A sum of squares for eight Pauli strings on five qubits

Each site has a spin ½ with Pauli matrices X, Y, Z, and a string is a product of these. Enclose the lowest eigenvalue E₀ of
  (a) H = 2Y₂ + 2X₃ − 3Y₃ − 3X₂Z₃ + 2Y₂Z₃ + 2X₂Z₄ + 2Z₃Y₅ + X₁X₂X₅
  (b) H = Y₂ + X₃ + Y₃ − X₂Z₃ − Y₂Z₃ − X₂Z₄ − Z₃Y₅ + X₁X₂X₅

Bounds are rounded outwards (lower ones down, upper ones up). Unless stated otherwise, percentages come from the rounded numbers as printed.

(a) Giving each term its own lowest eigenvalue, E₀ ≥ −17. The aim is to write the energy as a constant plus squares A†A, whose means cannot be negative. In A†A, two strings with real coefficients leave a cross term only if they commute, and a relative factor i reverses that. Take
  A₁ = 3X₂Z₃ + 2iZ₂Z₃ + 2Z₃Z₄ + iX₁X₂Z₃Z₅ + X₁Z₃X₅
    A₁†A₁ = 19 + 12Y₂ + 12X₂Z₄ + 6X₁X₂X₅ + 4X₁Z₄X₅ + 2X₂Y₅
  A₂ = 3 − 6X₂Z₃ − 2iZ₂ − 3iX₂X₃ − 2iX₂Y₃ − 2X₂Y₅
    A₂†A₂ = 66 − 36X₂Z₃ − 12X₂Y₅ + 24Y₂Z₃ − 36Y₃ + 24X₃ + 24Z₃Y₅ + 8Y₂Y₅
  A₃ = 2 + X₂Y₅ − Y₂Y₅ − X₁Z₄X₅
    A₃² = 7 + 4X₂Y₅ − 4Y₂Y₅ − 4X₁Z₄X₅
Let W = 2A₁†A₁ + A₂†A₂ + 2A₃², and compare it with the energy term by term:
operator | coefficient in W | in 12H
Y₂ | 2·12 = 24 | 24
X₃ | 24 | 24
Y₃ | −36 | −36
X₂Z₃ | −36 | −36
Y₂Z₃ | 24 | 24
X₂Z₄ | 2·12 = 24 | 24
Z₃Y₅ | 24 | 24
X₁X₂X₅ | 2·6 = 12 | 12
X₁Z₄X₅ | 2·4 + 2·(−4) = 0 | 0
X₂Y₅ | 2·2 − 12 + 2·4 = 0 | 0
Y₂Y₅ | 8 + 2·(−4) = 0 | 0
1 | 2·19 + 66 + 2·7 = 118 | 0
So 12H = W − 118. As ⟨W⟩ ≥ 0, E₀ ≥ −59/6 ≥ −9.8334.

For an upper bound, take these blocks side by side (unnormalized, with Z = 1 on ↑):
  |↑⟩ − |↓⟩ on site 1, with ⟨X₁⟩ = −1
  (5 + 4i)|↑↑↑⟩ + (6 − 3i)|↑↑↓⟩ + (−2 + i)|↑↓↑⟩ + (−1 + 2i)|↑↓↓⟩ + 7|↓↑↑⟩ + (3 − 6i)|↓↑↓⟩ + (−1 + 2i)|↓↓↑⟩ + (1 + 2i)|↓↓↓⟩ on sites 2, 3 and 5, with ⟨X₂⟩ = 39/50, ⟨Y₂⟩ = −31/50, ⟨X₃⟩ = −17/50, ⟨Y₃⟩ = 12/25, ⟨X₂Z₃⟩ = 16/25, ⟨X₂X₅⟩ = 19/50, ⟨Y₂Z₃⟩ = −12/25, ⟨Z₃Y₅⟩ = −37/50
  |↓⟩ on site 4, with ⟨Z₄⟩ = −1
A term's mean is the product of its parts' means in the blocks. This gives ⟨H⟩ = 2·(−31/50) + 2·(−17/50) − 3·(12/25) − 3·(16/25) + 2·(−12/25) + 2·(39/50)·(−1) + 2·(−37/50) + (−1)·(19/50) = −9.66.

Hence −9.8334 ≤ E₀ ≤ −9.66, a gap of 1.8% of the trial energy's depth below the spectrum's mean (at 0). Numerically (uncertified) E₀ ≈ −9.6898, so the lower bound has 83% of the slack. Of the unrounded lower bound's slack in the ground state, in shares rounded to add up, the squares in turn hold 32%, 47%, 21%.

(b) Term by term, E₀ ≥ −8. Take
  A₁ = 4Y₂Z₃ − Z₃Y₅ + Z₃ + 3iZ₂Z₃Z₄
    A₁†A₁ = 27 − 8Y₂Y₅ + 8Y₂ − 24X₂Z₄ − 2Y₅
  A₂ = 4 + 2Y₂ + 3X₁X₂X₅ − X₂Y₅ − iX₁Z₂Z₃X₅ − iX₁X₂Z₃Z₅
    A₂†A₂ = 32 + 16Y₂ + 24X₁X₂X₅ − 8X₂Y₅ + 4X₁X₂Z₃X₅ − 4X₁Z₂Z₃Z₅ − 6Y₂Z₃ − 6Z₃Y₅ − 2X₁Z₃X₅ + 2Y₂Y₅
  A₃ = 9 + 4X₃ + 4Y₃ − 4X₂Z₃ − 3Y₂Z₃ − 3Z₃Y₅ − 2iX₁X₂Z₅
    A₃†A₃ = 151 + 72X₃ + 72Y₃ − 72X₂Z₃ − 54Y₂Z₃ − 54Z₃Y₅ + 24X₂Y₅ + 18Y₂Y₅ + 12X₁Z₂Z₃Z₅ − 12X₁X₂Z₃X₅
Let W = 3A₁†A₁ + 3A₂†A₂ + A₃†A₃:
operator | in W | in 72H
Y₂ | 3·8 + 3·16 = 72 | 72
X₃ | 72 | 72
Y₃ | 72 | 72
X₂Z₃ | −72 | −72
Y₂Z₃ | 3·(−6) − 54 = −72 | −72
X₂Z₄ | 3·(−24) = −72 | −72
Z₃Y₅ | 3·(−6) − 54 = −72 | −72
X₁X₂X₅ | 3·24 = 72 | 72
Y₂Y₅ | 3·(−8) + 3·2 + 18 = 0 | 0
Y₅ | 3·(−2) = −6 | 0
X₂Y₅ | 3·(−8) + 24 = 0 | 0
X₁X₂Z₃X₅ | 3·4 − 12 = 0 | 0
X₁Z₂Z₃Z₅ | 3·(−4) + 12 = 0 | 0
X₁Z₃X₅ | 3·(−2) = −6 | 0
1 | 3·27 + 3·32 + 151 = 328 | 0
So 72H = W − 328 + 6Y₅ + 6X₁Z₃X₅. As ⟨W⟩ ≥ 0 and no string's mean exceeds 1 in size, E₀ ≥ (−328 − 6 − 6)/72 = −85/18 ≥ −4.7223.

For an upper bound, take these blocks side by side:
  |↑⟩ − |↓⟩ on site 1, with ⟨X₁⟩ = −1
  (1 − i)|↑↑↑⟩ + (−1 + i)|↑↑↓⟩ + (−3 + 2i)|↑↓↑⟩ + (4 + i)|↑↓↓⟩ + (−1 + i)|↓↑↑⟩ + |↓↑↓⟩ + 4|↓↓↑⟩ + (−2 − 3i)|↓↓↓⟩ on sites 2, 3 and 5, with ⟨X₂⟩ = −26/33, ⟨Y₂⟩ = −19/33, ⟨X₃⟩ = −14/33, ⟨Y₃⟩ = −13/33, ⟨X₂Z₃⟩ = 20/33, ⟨X₂X₅⟩ = 19/33, ⟨Y₂Z₃⟩ = 17/33, ⟨Z₃Y₅⟩ = 2/3
  |↓⟩ on site 4, with ⟨Z₄⟩ = −1
This gives ⟨H⟩ = −19/33 − 14/33 − 13/33 − 20/33 − 17/33 − (−26/33)·(−1) − 2/3 + (−1)·(19/33) = −50/11 ≤ −4.5454.

Hence −4.7223 ≤ E₀ ≤ −4.5454, a gap of 3.9% of the trial energy's depth below the spectrum's mean (at 0). Numerically E₀ ≈ −4.5750, so the lower bound has 83% of the slack. The squares hold 16%, 30%, 7%, and the leftover terms 47%.